A particle in a polyiamond of 46 triangles

·· ·· ·· ▼A ▲B ▼C ▲D ·· ·· ·· ·· ·· ··
·· ·· ▼E ▲F ▼G ▲H ▼I ▲J ▼K ·· ·· ·· ··
▲L ▼M ▲N ▼O ▲P ▼Q ▲R ▼S ▲T ·· ·· ·· ··
▼U ▲V ▼W ▲X ▼Y ▲Z ▼a ▲b ▼c ▲d ▼e ▲f ▼g
·· ▼h ▲i ▼j ·· ·· ▲k ▼l ▲m ▼n ▲o ▼p ··
·· ·· ·· ·· ·· ·· ▼q ·· ▼r ▲s ▼t ·· ··

These equilateral triangles of side 1 are joined along their common edges. Bound the lowest eigenvalue λ₁ of the continuum −∇² with hard walls. How fast do the bounds converge?

Bounds are rounded outwards (lower ones down, upper ones up), and the tabulated levels μ are rounded down. Gaps and errors come from the printed numbers.

The area is 23√3/2, so Faber–Krahn gives λ₁ ≥ 0.9121. Along the three lattice directions, chord lengths ℓ are at most (6, 5, 5) in Q; (6, 5, 4) in G, H and I; (7, 6, 3) in a, b, c and d. Each chord costs at least π²/ℓ², |∇ψ|² is 2/3 of the three squared derivatives' sum, and no triangle, listed or not, has a smaller Σ1/ℓ² than the first, so λ₁ ≥ (2π²/3)(1/36 + 1/25 + 1/25) ≥ 0.7091.

Crouzeix–Raviart functions are linear on each triangle and match only at edge midpoints. Their lowest level μ obeys μu = 16u − 4s, where s sums u over the other edges of an edge's two triangles. By Collatz–Wielandt, the largest s/u for any positive u on the 56 inner edges bounds μ from below:

edge | u | s | s/u ≤
AB | 20 | 24 + 49 = 73 | 3.650
BC | 24 | 20 + 49 + 17 = 86 | 3.584
BG | 49 | 20 + 24 + 61 + 73 = 178 | 3.633
CD | 17 | 24 + 38 = 62 | 3.648
DI | 38 | 17 + 69 + 52 = 138 | 3.632
EF | 35 | 61 + 66 = 127 | 3.629
FG | 61 | 49 + 35 + 66 + 73 = 223 | 3.656
FO | 66 | 35 + 61 + 64 + 82 = 242 | 3.667
GH | 73 | 49 + 61 + 69 + 88 = 267 | 3.658
HI | 69 | 38 + 73 + 88 + 52 = 251 | 3.638
HQ | 88 | 73 + 69 + 92 + 88 = 322 | 3.660
IJ | 52 | 38 + 69 + 29 + 53 = 189 | 3.635
JK | 29 | 52 + 53 = 105 | 3.621
JS | 53 | 52 + 29 + 70 + 43 = 194 | 3.661
LM | 12 | 8 + 35 = 43 | 3.584
LU | 8 | 12 + 17 = 29 | 3.625
MN | 35 | 12 + 64 + 50 = 126 | 3.600
NO | 64 | 66 + 35 + 50 + 82 = 233 | 3.641
NW | 50 | 35 + 64 + 36 + 48 = 183 | 3.660
OP | 82 | 66 + 64 + 92 + 77 = 299 | 3.647
PQ | 92 | 88 + 82 + 77 + 88 = 335 | 3.642
PY | 77 | 82 + 92 + 57 + 50 = 281 | 3.650
QR | 88 | 88 + 92 + 70 + 72 = 322 | 3.660
RS | 70 | 53 + 88 + 72 + 43 = 256 | 3.658
Ra | 72 | 88 + 70 + 49 + 57 = 264 | 3.667
ST | 43 | 53 + 70 + 34 = 157 | 3.652
Tc | 34 | 43 + 46 + 35 = 124 | 3.648
UV | 17 | 8 + 36 + 17 = 61 | 3.589
VW | 36 | 50 + 17 + 17 + 48 = 132 | 3.667
Vh | 17 | 17 + 36 + 8 = 61 | 3.589
WX | 48 | 50 + 36 + 57 + 32 = 175 | 3.646
XY | 57 | 77 + 48 + 32 + 50 = 207 | 3.632
Xj | 32 | 48 + 57 + 11 = 116 | 3.625
YZ | 50 | 77 + 57 + 49 = 183 | 3.660
Za | 49 | 72 + 50 + 57 = 179 | 3.654
ab | 57 | 72 + 49 + 46 + 42 = 209 | 3.667
bc | 46 | 34 + 57 + 42 + 35 = 168 | 3.653
bl | 42 | 57 + 46 + 21 + 29 = 153 | 3.643
cd | 35 | 34 + 46 + 20 + 28 = 128 | 3.658
de | 20 | 35 + 28 + 9 = 72 | 3.600
dn | 28 | 35 + 20 + 26 + 21 = 102 | 3.643
ef | 9 | 20 + 5 + 7 = 32 | 3.556
fg | 5 | 9 + 7 = 16 | 3.200
fp | 7 | 9 + 5 + 11 = 25 | 3.572
hi | 8 | 17 + 11 = 28 | 3.500
ij | 11 | 32 + 8 = 40 | 3.637
kl | 21 | 42 + 6 + 29 = 77 | 3.667
kq | 6 | 21 | 3.500
lm | 29 | 42 + 21 + 26 + 17 = 106 | 3.656
mn | 26 | 28 + 29 + 17 + 21 = 95 | 3.654
mr | 17 | 29 + 26 + 6 = 61 | 3.589
no | 21 | 28 + 26 + 11 + 11 = 76 | 3.620
op | 11 | 7 + 21 + 11 = 39 | 3.546
ot | 11 | 21 + 11 + 5 = 37 | 3.364
rs | 6 | 17 + 5 = 22 | 3.667
st | 5 | 11 + 6 = 17 | 3.400

So μ ≥ 16 − 4×11/3 = 4/3, from FO, Ra, VW, ab, kl and rs. Liu's bound 1/λ₁ ≤ 1/μ + (0.1893h)² allows for what such functions miss on triangles of side h. With h = 1 it gives λ₁ ≥ 1.272. From above, take a continuous piecewise linear ψ with these values on the lattice with h = 1/2, where dots lie on the wall:

             ·   ·   ·   ·   ·
               ·   2   4   4   ·
         ·   ·   ·   7   9   7   ·   ·   ·
           ·   4  10  14  14   9   4   ·
     ·   ·   ·  11  16  18  16  10   ·
   ·   2   5  10  16  19  18  14   8   ·
 ·   2   5   9  13  16  16  15  11   6   ·   ·   ·   ·   ·
   ·   3   7   9  10  10   9   9   8   5   2   1   0   ·
     ·   3   5   5   ·   ·   ·   5   5   4   2   1   ·
       ·   2   2   ·       ·   2   3   4   3   1   ·
         ·   ·   ·       ·   0   ·   2   2   1   ·
                           ·   ·   ·   1   1   ·
                             ·       ·   ·   ·

With Σψ² = 5163 and Σψψ′ = 13754 over neighbouring pairs, λ₁ ≤ 32(15489 − 13754)/(15489 + 13754) ≤ 1.899. On finer meshes, the same two methods give:

h | edges | μ | lower | upper | gap/upper | time
1/2 | 250 | 1.5917 | 1.5693 | 1.8820 | 17% | 30 ms
1/4 | 1052 | 1.6667 | 1.6605 | 1.7752 | 6.5% | 40 ms
1/8 | 4312 | 1.69642 | 1.69481 | 1.73874 | 2.5% | 0.1 s
1/16 | 17456 | 1.70830 | 1.70789 | 1.72531 | 1.0% | 1.7 s (also bounding λ₂ to λ₅)

Given λ₂ ≥ 2.76 from the last mesh, Lehmann–Goerisch with 3993 quartic functions narrows this to 1.71648 ≤ λ₁ ≤ 1.71660.

Against λ₁ ≈ 1.71654, halving h divides the lower bound's error by 2.63, 2.58 and 2.51 in turn, and the upper bound's by 2.82, 2.64 and 2.53. The widest corners are 300°, where ψ grows as r^(3/5), so the factor should tend to 2^(6/5) = 2.30 rather than 4.